The Neumann gap of a polyomino of 22 squares

· · · A · ·
· B C D E ·
F G H I J K
L M N O P Q
R S T · U ·
· · V · · ·

With ∂ψ/∂n = 0 on the boundary of these 22 unit squares, the continuum −∇² has λ₁ = 0. Bound λ₂. How good are the upper bounds from its area and moments?

Bounds are rounded outwards (lower ones down, upper ones up). Widths and ratios come from the printed bounds.

Let m be the mean of ψ on a square. Over adjacent pairs, Σ(m − m′)² ≤ ∫|∇ψ|², and the variance within the squares is at most ∫|∇ψ|²/π². Adding the variances between and within them gives 1/λ₂ ≤ 1/a + 1/π², where a is the gap of the squares' graph Laplacian.

Dropping BG, DI, EJ, LM, MN, NO, OP, PQ, RS and ST leaves a tree. Join every pair of squares by its path. By Cauchy–Schwarz, 22/a is at most the largest total length of the paths through one link.

link | smaller side | sizes | each side's summed distances to it | total length
HI | IJKOPQU | 7, 15 | 12, 32 | 7×15 + 15×12 + 7×32 = 509
GH | FGLMRS | 6, 16 | 9, 36 | 6×16 + 16×9 + 6×36 = 456
IJ | JKPQU | 5, 17 | 6, 48 | 5×17 + 17×6 + 5×48 = 427
CH | ABCDE | 5, 17 | 6, 40 | 5×17 + 17×6 + 5×40 = 387
FG | FLR | 3, 19 | 3, 55 | 3×19 + 19×3 + 3×55 = 279
CD | ADE | 3, 19 | 2, 58 | 3×19 + 19×2 + 3×58 = 269
HN | NTV | 3, 19 | 3, 45 | 3×19 + 19×3 + 3×45 = 249
FL | LR | 2, 20 | 1, 74 | 2×20 + 20×1 + 2×74 = 208
JK | KQ | 2, 20 | 1, 68 | 2×20 + 20×1 + 2×68 = 196
JP | PU | 2, 20 | 1, 68 | 2×20 + 20×1 + 2×68 = 196
NT | TV | 2, 20 | 1, 64 | 2×20 + 20×1 + 2×64 = 188
GM | MS | 2, 20 | 1, 58 | 2×20 + 20×1 + 2×58 = 176
LR | R | 1, 21 | 0, 94 | 21 + 94 = 115
KQ | Q | 1, 21 | 0, 88 | 21 + 88 = 109
PU | U | 1, 21 | 0, 88 | 21 + 88 = 109
TV | V | 1, 21 | 0, 84 | 21 + 84 = 105
AD | A | 1, 21 | 0, 78 | 21 + 78 = 99
DE | E | 1, 21 | 0, 78 | 21 + 78 = 99
MS | S | 1, 21 | 0, 78 | 21 + 78 = 99
BC | B | 1, 21 | 0, 62 | 21 + 62 = 83
IO | O | 1, 21 | 0, 58 | 21 + 58 = 79

So a ≥ 22/509 and λ₂ ≥ 0.0430. The full Laplacian has the diagonal (1, 2, 3, 4, 2, 2, 4, 4, 4, 4, 2, 3, 4, 4, 3, 4, 2, 2, 3, 3, 1, 1). With 0.215 taken off it, the pivots are 0.785, 1.79, 2.22, 2.06, 1.30, 1.79, 2.48, 2.49, 2.33, 2.03, 1.29, 2.02, 2.22, 2.01, 0.481, −5.07, 3.02, 1.28, 1.54, 2.19, 0.295, 0.0094. Only P's is negative, so a > 0.215 and λ₂ ≥ 0.210. From above, try a bilinear ψ with these corner values:

  ·   ·   ·  12  11   ·   ·
  ·  −6  −3   7  12  15   ·
−16 −11  −4   4  12  18  22
−17 −15  −9   2  12  20  22
−20 −19 −14  −5  15  21  23
−21 −20 −18 −18  21  20   ·
  ·   · −20 −20   ·   ·   ·

Summed from A to V, ∫|∇ψ|² = (84 + 220 + 514 + 276 + 144 + 120 + 376 + 624 + 496 + 304 + 64 + 88 + 304 + 820 + 1474 + 322 + 30 + 12 + 120 + 636 + 124 + 24)/6 = 1196, ∫ψ² = (4002 + 1402 + 292 + 2892 + 7380 + 7890 + 3610 + 420 + 2272 + 8800 + 15160 + 11386 + 7462 + 1930 + 2008 + 10564 + 16656 + 14406 + 11400 + 7104 + 13390 + 13008)/36 = 27239/6 and ∫ψ = 1/2. Without its mean, ψ gives λ₂ ≤ 0.264. On triangles of diameter h, Crouzeix–Raviart elements with Liu's correction, and conforming linear ones, give these lower and upper bounds:

h | edges | lower | upper | width/upper | time
1 | 145 | 0.225 | 0.266 | 15% | 30 ms
1/2 | 554 | 0.236 | 0.253 | 6.7% | 30 ms
1/4 | 2164 | 0.2415 | 0.2476 | 2.5% | 50 ms
1/8 | 8552 | 0.2433 | 0.2457 | 0.98% | 0.3 s (also bounding λ₃ to λ₆)

From the picture's lower left corner, the centroid is (63/22, 3), the variances of x and y are 3493/1452 and 53/33, and their covariance is 7/22. So 3x + y, less its mean, gives λ₂ ≤ 0.398, which is 1.6 times the table's 0.2457. The disc of equal area (Szegő–Weinberger) gives 1.8412²π/22 ≤ 0.485, or 2.0 times.